Moment hierarchy for the spin-1/2 XXZ model on the kagome lattice with bonds across the hexagons, J = (1, 1), Δ = −0.25

Spins 1/2 with Pauli matrices X, Y, Z sit on the infinite kagome lattice with bonds across the hexagons. Its 2D cell has three sites (A1 to A3), and A2(0,1) is A2 shifted by (0,1) cells. Each cell's nine bonds form two symmetry classes:
class 1, J₁ = 1: A1–A2, A1–A2(0,1), A1–A3, A1–A3(−1,1), A2–A3, A2–A3(−1,0) (making a connected net)
class 2, J₂ = 1: A1–A1(1,0), A2–A2(1,−1), A3–A3(0,1) (diameters of the hexagons, making chains)
H = Σ J (XᵢXⱼ + YᵢYⱼ + Δ ZᵢZⱼ) counts each bond once, with Δ = −0.25. Bound the ground-state energy per site, e.

Bounds and proved ranges are rounded outwards (lower ends down, upper ends up), and a tiny safety margin can shift even round values. Gaps and percentages come from the printed numbers.

Let t₁, t₂ be the means of ⟨XX + YY⟩ over each class and z₁, z₂ those of ⟨ZZ⟩ over each class. Then e = 2t₁ + t₂ − 0.5 z₁ − 0.25 z₂. Averaged over spin rotations about z, a bond has ⟨XX⟩ = ⟨YY⟩ = t/2. One bond splits into blocks with ZZ = −1 and 1, with levels −1.75, 2.25, −0.25. Term by term, e ≥ −3 × 1.75 = −5.2500.

Any state bounds e from above. These repeat a unit along the given cell vectors, perhaps with commuting or disjoint gates on top, so that interval arithmetic can evaluate them on the infinite lattice.
optimized unit | repeated by | e ≤
twelve unentangled spins | (2,0) (0,2) | −1.9428
twelve spins with 36 commuting gates exp(−iθSᶻSᶻ), one a bond, in local axes | (2,0) (0,2) | −2.0146
one 12-site cluster | (2,0) (0,2) | −1.9890
one 12-site cluster joined by three 4-site gates | (2,0) (0,2) | −2.0098

The matrix ⟨P†Q⟩ over any list of operators is positive semidefinite in every state. A ground state averaged over symmetries keeps its energy, so entries can be equated under translations and 12 point operations, and many vanish or coincide by spin symmetries and time reversal. Optimizing over the remaining entries, or moments, is a semidefinite program, whose dual certificate is verified in interval arithmetic. The list is centred on A1, with 1 included, and reach is the sum of an operator's sites' distances from the centre, in bonds. For example, with A1, A2, A1(1,0), A3 as sites 0 to 3, the matrix's real part includes
P \ Q | X₀ | X₁ | X₂ | iZ₀Y₂ | iZ₀Y₃
X₀ | 1 | (1/2)t₁ | (1/2)t₂ | (1/2)t₂ | (1/2)t₁
X₁ | (1/2)t₁ | 1 | ⟨X₁X₂⟩ | 0 | 0
X₂ | (1/2)t₂ | ⟨X₁X₂⟩ | 1 | −z₂ | 0
iZ₀Y₂ | (1/2)t₂ | 0 | −z₂ | 1 | ⟨Y₂Y₃⟩
iZ₀Y₃ | (1/2)t₁ | 0 | 0 | ⟨Y₂Y₃⟩ | 1

rung | operators added (how many) | moments | e ≥ | relative gap to −2.0146 | uncertified t₁, t₂, z₁, z₂ | seconds
1 | X, Y, Z to reach 1 (21); H's own bond strings to reach 1 (18) | 12 | −2.5994 | 29% | −0.73, −1.27, −0.10, −0.29 | <0.1
2 | X, Y, Z to reach 2 (75); H's own bond strings to reach 2 (24) | 56 | −2.3396 | 16% | −0.57, −1.37, −0.14, −0.38 | <0.1
3 | other Pauli strings on bonds to reach 3 (204) | 367 | −2.2316 | 11% | −0.54, −1.27, −0.07, −0.32 | 0.3
4 | products of spins two steps apart to reach 2 (279) | 1393 | −2.2182 | 10% | −0.54, −1.26, −0.07, −0.31 | 2
5 | three-spin products to reach 2 (405) | 1393 | −2.1761 | 8.0% | −0.52, −1.22, −0.07, −0.26 | 5
6 | X, Y, Z to reach 4 (297); H's own bond strings to reach 4 (150); three-spin products to reach 3 (1107) | 5877 | −2.1431 | 6.4% | −0.52, −1.19, −0.06, −0.24 | 99
Three-spin products live on connected triples.

Starting from rung 5's −2.1761, each group of operators is either dropped or extended by one shell, and the extensions' gains were used to choose rung 6:
operators | e ≥ if dropped | next reach (how many) | moments | e ≥ if extended
X, Y, Z | −2.1916 | 3 (159) | 2215 | −2.1657
H's own bond strings | −2.1761 | 3 (102) | 1919 | −2.1746
other Pauli strings on bonds | −2.1977 | 4 (300) | 1778 | −2.1746
products of spins two steps apart | −2.1818 | 3 (567) | 2840 | −2.1715
three-spin products | −2.2182 | 3 (1107) | 1919 | −2.1581
Dropping three-spin products costs most, 0.0421 or 26% of that rung's gap. Of the extensions that were run, that of three-spin products gains most, 0.018 or 11% of that rung's gap.

Rung 6 raises the −5.2500 found by hand to −2.1431, with a separate certificate that isn't printed. So −2.1431 ≤ e ≤ −2.0146, which is 0.0718 to 0.2003 below the unentangled state's −1.9428. Diagonalizing 15 sites with periods (2,−3) (1,1) gives an uncertified −1.7363, which the upper bound rules out for the infinite lattice. Minimizing and maximizing a mean under rung 5 and e ≤ −2.0146 bounds it too.
symmetry-averaged mean | rung 6, uncertified | best trial state | proved range
t₁ | −0.520 | −0.482 | −0.602 to −0.388
t₂ | −1.193 | −1.100 | −1.317 to −0.924
z₁ | −0.062 | −0.033 | not run
z₂ | −0.237 | −0.130 | −0.464 to 0.055
XX on A1–A2(1,0) (2 steps) | 0.245 | not run | 0.140 to 0.385
XX on A1–A1(0,1) (2 steps) | 0.000 | not run | −0.150 to 0.138
XX on A1–A2(0,−1) (3 steps) | −0.230 | not run | −0.405 to 0.211
XX on A1–A1(1,1) (3 steps) | −0.002 | not run | not run
XX on A1–A1(0,2) (4 steps) | 0.461 | not run | not run

At other values of Δ, rung 5 and a state with commuting gates, its repeating unit and angles chosen afresh for each row, give these bounds, beside the rung's uncertified means:
Δ | e ≥ | e ≤ | relative gap | t₁ | t₂ | z₁ | z₂ | XX on A1–A2(1,0)
−0.85 | −2.5501 | −2.5499 | 0.0078% | 0.00 | 0.00 | 1.00 | 1.00 | 0.00
−0.65 | −2.0639 | −1.9499 | 5.8% | −0.48 | −1.19 | 0.04 | −0.20 | 0.25
−0.45 | −2.1073 | −1.9844 | 6.2% | −0.51 | −1.22 | −0.02 | −0.24 | 0.26
−0.05 | −2.2630 | −2.0622 | 9.7% | −0.54 | −1.21 | −0.10 | −0.28 | 0.25
0.15 | −2.3655 | −2.1248 | 11% | −0.54 | −1.20 | −0.13 | −0.30 | 0.24
0.55 | −2.6183 | −2.2855 | 15% | −0.55 | −1.13 | −0.18 | −0.35 | 0.21